Random pinning in a harmonic hexagonal diamond lattice: the zero-point energy

Atoms of mass 1 on the infinite hexagonal diamond lattice (puckered honeycomb layers, joined by axial bonds) have one displacement x each. A site has 3 layer bonds and 1 axial bond. A bond costs ½K(x_i − x_j)², with K = 1 (layer) and 2 (axial), and each site has a tether 2x². Independently, with probability 1/2, each tether is removed.
Bound the quantum ground-state energy per atom, e, with ħ = 1.

Bounds and ranges, including those in percent, are rounded outwards (lower ends down, upper ends up). Gaps and other percentages come from the printed bounds.

Let ξ = 1 or 0 be the factor on a tether's stiffness, so that ξ_k = ⟨ξᵏ⟩ = 1/2 for every k ≥ 1. With D the force-constant matrix in mass-weighted coordinates, e = ½ tr √D per atom. This is 1.483015 to 1.483016 if every ξ = 1, and 1.069900 to 1.069965 if every ξ = 0. It is jointly concave in the ξ's and, as a trace norm, jointly convex in their square roots. By Jensen's inequality, the uniform crystal with ξ = 1/2 gives e ≤ 1.298, and that with ξ = 1/4 = ⟨√ξ⟩² gives e ≥ 1.191. Raising one ξ lowers D^(−1/2), and with it the slope of e in any other, so e is also concave in the probability. Two pure domains thus give e ≥ 1/2 × 1.483015 + 1/2 × 1.069900 ≥ 1.276.

At most μ₀ = 1 mode per atom can have ω > 0. The moments μ_k = tr Dᵏ per atom are sums over closed walks on the atoms. Staying has the weight (5 + 4ξ)/m, and stepping along a bond −K/m. Using one tether j times brings a factor ξ_j:
μ₁ = 5 + 4ξ₁ = 7
μ₂ = 32 + 40ξ₁ + 16ξ₂ = 60
μ₃ = 230 + 384ξ₁ + 240ξ₂ + 64ξ₃ = 574
μ₄ = 1754 + 3680ξ₁ + 2848ξ₂ + 224ξ₁² + 1280ξ₃ + 256ξ₄ = 5842

Now 2e sums ω over the modes, and μ_k sums ω²ᵏ. By Hölder's inequality, e ≤ ½√(μ₀μ₁) ≤ 1.3229 and e ≥ ½√(μ₁³/μ₂) ≥ 1.1954. Polynomials that are nonnegative for ω ≥ 0 and have no odd power beyond ω, summed over the modes, do better:
(ω − 2)²(ω − 3)²(ω² + 10ω + 31) = ω⁶ − 32ω⁴ + 583ω² − 1500ω + 1116 ≥ 0, so 3000e ≤ 1116μ₀ + 583μ₁ − 32μ₂ + μ₃, or e ≤ 1.2837.
ω(ω − 3)⁴(ω³ + 12ω² + 52.2ω + 86.4) = ω⁸ − 37.8ω⁶ + 567ω⁴ − 5103ω² + 6998.4ω ≥ 0, so 13996.8e ≥ 5103μ₁ − 567μ₂ + 37.8μ₃ − μ₄, or e ≥ 1.2543.

Such polynomials with n double roots need the moments up to μ_2n, and the best roots are Gauss nodes. The moments are exact, from an expansion in the fluctuations of ξ with the listed number of terms.
n | μ_2n/μ_(2n−1) | terms | e ≥ | e ≤ | gap/upper bound | seconds from n − 1 to n
2 | 10.2 | 26 | 1.2654 | 1.2828 | 1.4% | 0.002
3 | 10.9 | 95 | 1.2764 | 1.2801 | 0.29% | 0.004
4 | 11.2 | 325 | 1.27871 | 1.27971 | 0.078% | 0.004
5 | 11.5 | 1089 | 1.279351 | 1.279623 | 0.021% | 0.006
6 | 11.7 | 3597 | 1.279523 | 1.279607 | 0.0066% | 0.01
8 | 11.9 | 38224 | 1.279592 | 1.279601 | 0.00070% | 0.2
In all, 1.279592 ≤ e ≤ 1.279601.

The random mixture lies 0.242% to 0.247% above two pure domains. At other probabilities, with n = 10:
probability | μ₁ | μ₂ | e ≥ | e ≤ | excess over domains
0.1 | 8.6 | 82.4 | 1.442717 | 1.442718 | 0.069% to 0.071%
0.25 | 8 | 74 | 1.381926 | 1.381927 | 0.157% to 0.159%
0.75 | 6 | 46 | 1.175783 | 1.175795 | 0.217% to 0.224%
0.9 | 5.4 | 37.6 | 1.112561 | 1.112614 | 0.11% to 0.13%